Bounds on the magnetization curve of the spin-1/2 Heisenberg antiferromagnet on the tetragonal lattice, J = (3/4, 1)

Spins 1/2 sit on the infinite tetragonal lattice (square layers in a simple stack). Its 3D cell has one site (A), and A(1,0,0) is A shifted by (1,0,0) cells. Each cell's three bonds form two symmetry classes:
class 1, J₁ = 3/4: A–A(1,0,0), A–A(0,1,0) (in a layer, making sheets)
class 2, J₂ = 1: A–A(0,0,1) (between layers, making chains)
H = Σ J Sᵢ·Sⱼ − h Σ Sᶻᵢ counts each bond once, with ħ = 1. Bound the ground-state energy per site e at every h ≥ 0, and the field h* at which all spins become polarized.

Decimal bounds and ranges are rounded outwards (lower ends down, upper ends up). Gaps come from the rounded bounds.

Let c₁, c₂ be the mean of ⟨S·S⟩ over each class, and m that of ⟨Sᶻ⟩. Then e = (3/2)c₁ + c₂ − hm. A piece with total spin T has Tᶻ ≤ T, so any rising line under its levels, plotted against T, is an operator inequality in Tᶻ. Averaged over the piece's symmetry copies, it holds for these means in any state. S₁, S₂, … are a piece's spins as listed, and a sum of spins shares its letter with its quantum number.

The bond A–A(1,0,0) has levels −3/4, 1/4 at T = 0, 1, so c₁ ≥ max[−3/4, 2m − 3/4].
The bond A–A(0,0,1) likewise gives c₂ ≥ max[−3/4, 2m − 3/4].
(a) On the six-arm star {A, A(1,0,0), A(−1,0,0), A(0,1,0), A(0,−1,0), A(0,0,1), A(0,0,−1)}, K = S₂+…+S₇ and T = S₁+K give S₁·K = (1/2)T(T+1) − (1/2)K(K+1) − 3/8. Its lowest level for each T is −1, −3/2, −2, 3/2 at T = 1/2, 3/2, 5/2, 7/2, and Tᶻ averages to 7m. So
  4c₁ + 2c₂ ≥ max[−2, (49/2)m − 43/4].
(b) On the square {A, A(1,0,1), A(1,0,0), A(0,0,1)} (opposite corners first), K = S₁+S₂, L = S₃+S₄ and T = K+L give K·L = (1/2)T(T+1) − (1/2)L(L+1) − (1/2)K(K+1). Its lowest level for each T is −2, −1, 1 at T = 0, 1, 2, and Tᶻ averages to 4m. So
  2c₁ + 2c₂ ≥ max[−2, 4m − 2, 8m − 3].

Minimizing e under these, with c₁ ≤ 1/4, c₂ ≤ 1/4 and |m| ≤ 1/2, gives a broken line:
h | optimal c₁, c₂ | optimal m | e ≥
0 to 1/2 | −1/8, −3/4 | 0 | −15/16
1/2 to 1 | −1/4, −1/2 | 1/8 | −7/8 − (1/8)h
1 to 3 | −3/8, −1/4 | 3/16 | −13/16 − (3/16)h
3 to 5 | −1/4, −1/4 | 1/4 | −5/8 − (1/4)h
above 5 | 1/4, 1/4 | 1/2 | 5/8 − (1/2)h
As e is concave in h, and its slope is at least −1/2, only the corners need proof, each by a positive combination of the inequalities:
  h = 0: e = (1/4)c₂ + (3/4)(2c₁ + c₂) ≥ −3/16 − 3/4 = −15/16
  h = 1/2: e = (1/4)(c₂ − 2m) + (3/4)(2c₁ + c₂) ≥ −3/16 − 3/4 = −15/16
  h = 1: e = (1/2)(2c₁ + c₂) + (1/2)(c₁ + c₂ − 2m) ≥ −1/2 − 1/2 = −1
  h = 3: e = (1/2)(c₁ − 2m) + (c₁ + c₂ − 2m) ≥ −3/8 − 1 = −11/8
  h = 5: e = (3/2)(c₁ − 2m) + (c₂ − 2m) ≥ −9/8 − 3/4 = −15/8

Trial states give upper bounds. In the cone state the spins have an azimuth advancing by 180°, 180° and 180° per cell along the axes, and one polar angle θ. So e ≤ −(5/8) sin²θ + (5/8) cos²θ − (1/2)h cos θ, which is least at cos θ = (1/5)h, up to 1.
State 1 has all spins up: c₁ = 1/4, c₂ = 1/4 and m = 1/2, so e ≤ 5/8 − (1/2)h.

The pieces are added one at a time below. Gaps are relative to 0.625, the size of the trial energy at h = 0. The last column is what the inequalities allow once e is at most the trial energy, before that is rounded.
h | e ≥ from bonds | with (a) | with (b) | e ≤ | gap | m over its saturated value
0 | −1.875 | −0.938 | −0.938 | −0.625 (cone) | 50% | ≤ 0.50
1 | −1.875 | −1.042 | −1.000 | −0.675 (cone) | 52% | ≤ 0.60
2 | −1.875 | −1.250 | −1.188 | −0.825 (cone) | 58% | ≤ 0.70
3 | −1.875 | −1.459 | −1.375 | −1.075 (cone) | 48% | 0.11 to 0.80
4 | −1.875 | −1.667 | −1.625 | −1.425 (cone) | 32% | 0.28 to 0.90

Above h = 5 the lower bound equals the polarized state's energy, so h* ≤ 5. The cone is lower than that state up to h = 5. So h* = 5 exactly.